Building a superpotential for a sum of two powers, one function at a time

In the continuum in three dimensions, H = −∇² + V(r) (ħ = 1, mass ½), with V(r) = r^(2/3) − 1/r^(2/3). Bound the lowest level E with ℓ = 3 and with ℓ = 6 by factorizing H. Errors are relative to the kinetic energy.

Bounds are rounded outwards (lower ones down, upper ones up); bounds on L may have an extra margin. Errors come from the printed numbers, unless stated otherwise.

For ℓ = 3 and any φ(r), let A = d/dr − 4/r + φ. On reduced radial functions H = A†A + L, where L = V + φ′ + 8φ/r − φ², so E ≥ inf L (Barta), as A†A ≥ 0. If the solution of Au = 0 has a finite norm and energy, it gives the upper bound ⟨L⟩. Maximizing inf L is a convex problem. Of 29 candidate terms, each step adds the one that does best and can be rounded and proved in interval arithmetic, with near ties going to the shorter formula. A few of the others, picked by rank, are compared with it, using unrounded and uncertified optima. The tables give each step's bounds, L at a few radii, and the time to round and prove the lower bound. Errors are measured from the middle of the node count's interval.

1. Alone, r^(1/3) leaves an error of 6.3%. Using a constant instead would make it 2.4 times as large, and using 1/(10 + r) instead would make it 3.5 times as large. With φ = 0.6r^(1/3), L = 4/r^(2/3) + 0.64r^(2/3) ≥ 3.199, tightest at r ≈ 4.0. Here u = r⁴ exp(−0.45r^(4/3)).
2. Adding r/√(100 + r²) removes 97% of the error. That gain would be 97% as large with r/(4 + r²), 1.5% with 1/(5 + r) and under 1% with 1/r. With φ = 0.317r^(1/3) + 1.2266r/√(100 + r²), L = 197/(120r^(2/3)) + 0.899511r^(2/3) + 11.0394/√(100 + r²) − 0.7776644r^(4/3)/√(100 + r²) − 1.50454756r²/(100 + r²) − 1.2266r²/(100 + r²)^(3/2) ≥ 3.2607, tightest at r ≈ 3.4 and 5.9. Here u = r⁴ exp(−0.23775r^(4/3) − 1.2266√(100 + r²)).
3. Adding r/(1 + r²) removes 50% of the error. That gain would be 97% as large with r/√(4 + r²), 3.6% with 1/(2 + r) and under 1% with 1/r. With φ = 0.38r^(1/3) + 1.042r/√(100 + r²) − 0.1418r/(1 + r²), φ′ = 19/(150r^(2/3)) + 104.2/(100 + r²)^(3/2) + 0.1418(1 + r)(r − 1)/(1 + r²)² and L ≥ 3.26166, tightest at r ≈ 2.8 and 5.1.
4. Adding r e^(−0.01r²) removes 90% of the error. That gain would be 92% as large with r/(100 + r²). With φ = 0.436r^(1/3) + 1.035r/√(100 + r²) − 0.23r/(1 + r²) − 0.019124r e^(−0.01r²), φ′ = 109/(750r^(2/3)) + 103.5/(100 + r²)^(3/2) + 0.23(1 + r)(r − 1)/(1 + r²)² + 0.00038248(r² − 50)e^(−0.01r²) and L ≥ 3.262522, tightest at r ≈ 3.7 and 5.9.
5. Adding r e^(−0.2r) removes 75% of the error. That gain would be 97% as large with r e^(−0.04r²). With φ = 0.36r^(1/3) + 19r/(15√(100 + r²)) − 0.1576r/(1 + r²) − 0.0327r e^(−0.01r²) + 0.035529r e^(−0.2r), φ′ = 0.12/r^(2/3) + 380/(3(100 + r²)^(3/2)) + 0.1576(1 + r)(r − 1)/(1 + r²)² + 0.000654(r² − 50)e^(−0.01r²) + 0.0071058(5 − r)e^(−0.2r) and L ≥ 3.26259, tightest at r ≈ 2.3 and 5.4.

A validated node count gives 3.26261310 < E < 3.26261311, with a kinetic energy near 1.01.
step | lower | error | upper | error | L(2) | L(3.2) | L(4.3) | L(5.5) | L(8) | time
1 | 3.199 | 6.3% | 3.2692 | 0.65% | 3.536 | 3.232 | 3.205 | 3.278 | 3.560 | 30 ms
2 | 3.2607 | 0.19% | 3.262632 | 0.0019% | 3.2899 | 3.2609 | 3.2617 | 3.2610 | 3.2744 | 70 ms
3 | 3.26166 | 0.094% | 3.2626219 | 0.00087% | 3.26573 | 3.26183 | 3.26206 | 3.26184 | 3.2851 | 0.1 s
4 | 3.262522 | 0.0090% | 3.26261321 | 0.000010% | 3.262683 | 3.262581 | 3.262555 | 3.262537 | 3.26453 | 0.3 s
5 | 3.26259 | 0.0023% | 3.262613145 | 4.0×10⁻⁶% | 3.262675 | 3.262600 | 3.262592 | 3.262591 | 3.262664 | 0.3 s

Refitting without one term multiplies the final unrounded error by ∞ (r^(1/3)), 25 (r/√(100 + r²)), 12 (r/(1 + r²)), 9.8 (r e^(−0.01r²)) and 4.2 (r e^(−0.2r)). At step 4 the dual optimum (uncertified), the lowest-energy distribution that these terms can't rule out, puts probabilities 0.035, 0.622 and 0.343 at r ≈ 1.80, 3.64 and 5.89. Its ⟨r⟩ ≈ 4.35 and ⟨V⟩ ≈ 2.25 compare with the true 4.35 and 2.25.

For ℓ = 6, L = V + φ′ + 14φ/r − φ².

1. Alone, r^(1/3) leaves an error of 3.8%. Using a constant instead would make it 2.2 times as large, and using 1/(20 + r) instead would make it 3.1 times as large. With φ = 0.6r^(1/3), L = 7.6/r^(2/3) + 0.64r^(2/3) ≥ 4.41, tightest at r ≈ 6.4. Here u = r⁷ exp(−0.45r^(4/3)).
2. Adding r/(400 + r²) removes 97% of the error. That gain would be 98% as large with r e^(−0.0025r²). With φ = 0.26r^(1/3) + 42.84r/(400 + r²), L = 409/(150r^(2/3)) + 0.9324r^(2/3) + 642.6/(400 + r²) − 22.2768r^(4/3)/(400 + r²) − 1920.9456r²/(400 + r²)² ≥ 4.4566, tightest at r ≈ 4.7 and 7.6. Here u = r⁷ (400 + r²)^(−21.42) exp(−0.195r^(4/3)).
3. Adding r e^(−0.0025r²) removes 43% of the error. That gain would be 58% as large with r/√(400 + r²). With φ = 0.27r^(1/3) + 77r/(400 + r²) − 0.08887r e^(−0.0025r²), φ′ = 0.09/r^(2/3) − 77(20 + r)(r − 20)/(400 + r²)² + 0.00044435(r² − 200)e^(−0.0025r²) and L ≥ 4.45717, tightest at r ≈ 5.2 and 8.1.

A validated node count gives 4.45791860 < E < 4.45791861, with a kinetic energy near 1.26.
step | lower | error | upper | error | L(4) | L(5.2) | L(6.5) | L(8) | L(10) | time
1 | 4.41 | 3.8% | 4.4625 | 0.36% | 4.629 | 4.453 | 4.411 | 4.460 | 4.608 | 10 ms
2 | 4.4566 | 0.10% | 4.457936 | 0.0014% | 4.4587 | 4.4570 | 4.4574 | 4.4570 | 4.4722 | 60 ms
3 | 4.45717 | 0.059% | 4.4579224 | 0.00030% | 4.46240 | 4.45718 | 4.45766 | 4.45723 | 4.46105 | 0.1 s

At step 3 the dual optimum (uncertified), the lowest-energy distribution that these terms can't rule out, puts probabilities 0.57 and 0.43 at r ≈ 5.36 and 8.16. Its ⟨r⟩ ≈ 6.56 and ⟨V⟩ ≈ 3.20 compare with the true 6.56 and 3.20.

These factorizations alone put the excitation energy between 1.19455 and 1.19534.